Which solvable potential comes closest to a sum of two powers?

In the continuum in three dimensions, H = −∇² + V(r) (ħ = 1, mass ½), with V(r) = r² − 0.2/r^(3/2). With n radial nodes, bound the levels (n = 0, ℓ = 0), (n = 0, ℓ = 1), (n = 1, ℓ = 0) and (n = 0, ℓ = 2) by pointwise comparison with solvable potentials. Errors, in brackets, are relative to the kinetic energy.

Bounds are rounded outwards (lower ones down, upper ones up). Errors and the gap come from the printed numbers.

Let U be V plus the centrifugal term. If U − W ≥ c everywhere, min–max puts each level above c plus W's level, and U − W ≤ c puts it below. Each c is proved in interval arithmetic, for rounded parameters. Only some of the forms tried are listed. On each side the last is the best, leaving aside any that barely improves on a simpler one. Errors are measured from the middle of the node count's interval.

For n = 0, ℓ = 0, U = r² − 0.2/r^(3/2), and a validated node count gives 2.7089 < E < 2.7090, with a kinetic energy near 1.62.
- The Kratzer form, W = s(s − 1)/r² − b/r, has the level −b²/(2n + 2s)². With s = 0.99 and b = 2.05: W = −0.0099/r² − 2.05/r and U − W ≥ 2.855, tightest at r ≈ 0.96. Adding −(2.05/1.98)² ≈ −1.072 gives E ≥ 1.78 (57%).
- The pseudoharmonic form, W = s(s − 1)/r² + b²r², has the level b(4n + 2s + 1). With s = 0.87 and b = 1: W = −0.1131/r² + r² and U − W ≥ −0.1167, tightest at r ≈ 0.57. Adding 1·2.74 ≈ 2.7400 gives E ≥ 2.623 (5.3%).
- The Pöschl–Teller form, W = α²s(s − 1)/sinh²(αr) − α²b(b + 1) sech²(αr), has the level −α²(b − s − 2n)² if b > s + 2n. With α = 0.15, s = 0.89 and b = 46: W = −0.00220275/sinh²(0.15r) − 48.645 sech²(0.15r) and U − W ≥ 48.4459, tightest at r ≈ 0.46 and 1.6. Adding −(0.15·45.11)² ≈ −45.7855 gives E ≥ 2.660 (3.0%).
- Oscillator, with s = 1 and b = 1.04: W = 1.0816r² and U − W ≤ −0.269, tightest at r ≈ 1.2. Adding 1.04·3 ≈ 3.120 gives E ≤ 2.86 (9.3%).
- From above, the search found no gain from moving s away from 1 in the oscillator form.
The gap is 12%. This is how far the two best curves lie from U:
r | 0.28 | 0.59 | 1 | 1.6 | 2.2
probability inside r | 2% | 15% | 47% | 86% | 98%
Pöschl–Teller, below | 0.090 | 0.007 | 0.018 | 0.00003 | 0.062
oscillator, above | 1.087 | 0.201 | 0.013 | 0.039 | 0.187

For n = 0, ℓ = 1, U = r² − 0.2/r^(3/2) + 2/r², and a validated node count gives 4.86017 < E < 4.86018, with a kinetic energy near 2.55.
- Pseudoharmonic, with s = 1.94 and b = 1: W = 1.8236/r² + r² and U − W ≥ −0.0308, tightest at r ≈ 1.4. Adding 1·4.88 ≈ 4.8800 gives E ≥ 4.849 (0.44%).
- Pöschl–Teller, with α = 0.047, s = 1.95 and b = 455: W = 0.0040921725/sinh²(0.047r) − 458.32332 sech²(0.047r) and U − W ≥ 458.26014, tightest at r ≈ 1.2. Adding −(0.047·453.05)² ≈ −453.40675 gives E ≥ 4.8533 (0.27%).
- Oscillator, with s = 2 and b = 1.02: W = 2/r² + 1.0404r² and U − W ≤ −0.1994, tightest at r ≈ 1.5. Adding 1.02·5 ≈ 5.1000 gives E ≤ 4.901 (1.6%).

For n = 1, ℓ = 0, U = r² − 0.2/r^(3/2), and a validated node count gives 6.7491 < E < 6.7492, with a kinetic energy near 3.60.
- Pseudoharmonic, with s = 0.87 and b = 1: W = −0.1131/r² + r² and U − W ≥ −0.117, tightest at r ≈ 0.57. Adding 1·6.74 ≈ 6.740 gives E ≥ 6.62 (3.6%).
- Pöschl–Teller, with α = 0.093, s = 0.9 and b = 119: W = −0.00077841/sinh²(0.093r) − 123.50772 sech²(0.093r) and U − W ≥ 123.267, tightest at r ≈ 0.37 and 2.3. Adding −(0.093·116.1)² ≈ −116.5817 gives E ≥ 6.685 (1.8%).
- Oscillator, with s = 1 and b = 1.01: W = 1.0201r² and U − W ≤ −0.147, tightest at r ≈ 1.8. Adding 1.01·7 ≈ 7.070 gives E ≤ 6.93 (5.0%).

For n = 0, ℓ = 2, U = r² − 0.2/r^(3/2) + 6/r², and a validated node count gives 6.90272 < E < 6.90273, with a kinetic energy near 3.54.
- Pseudoharmonic, with s = 2.96 and b = 1: W = 5.8016/r² + r² and U − W ≥ −0.02161, tightest at r ≈ 1.7. Adding 1·6.92 ≈ 6.92000 gives E ≥ 6.8983 (0.13%).
- Pöschl–Teller, with α = 0.027, s = 2.97 and b = 1377: W = 0.0042653061/sinh²(0.027r) − 1383.281874 sech²(0.027r) and U − W ≥ 1383.22306, tightest at r ≈ 2.5. Adding −(0.027·1374.03)² ≈ −1376.32170 gives E ≥ 6.9013 (0.040%).
- Oscillator, with s = 3 and b = 1.01: W = 6/r² + 1.0201r² and U − W ≤ −0.1479, tightest at r ≈ 1.8. Adding 1.01·7 ≈ 7.0700 gives E ≤ 6.923 (0.57%).

By these comparisons, the step from (n = 0, ℓ = 1) up to (n = 1, ℓ = 0) is between 1.78 and 2.08, which proves their order.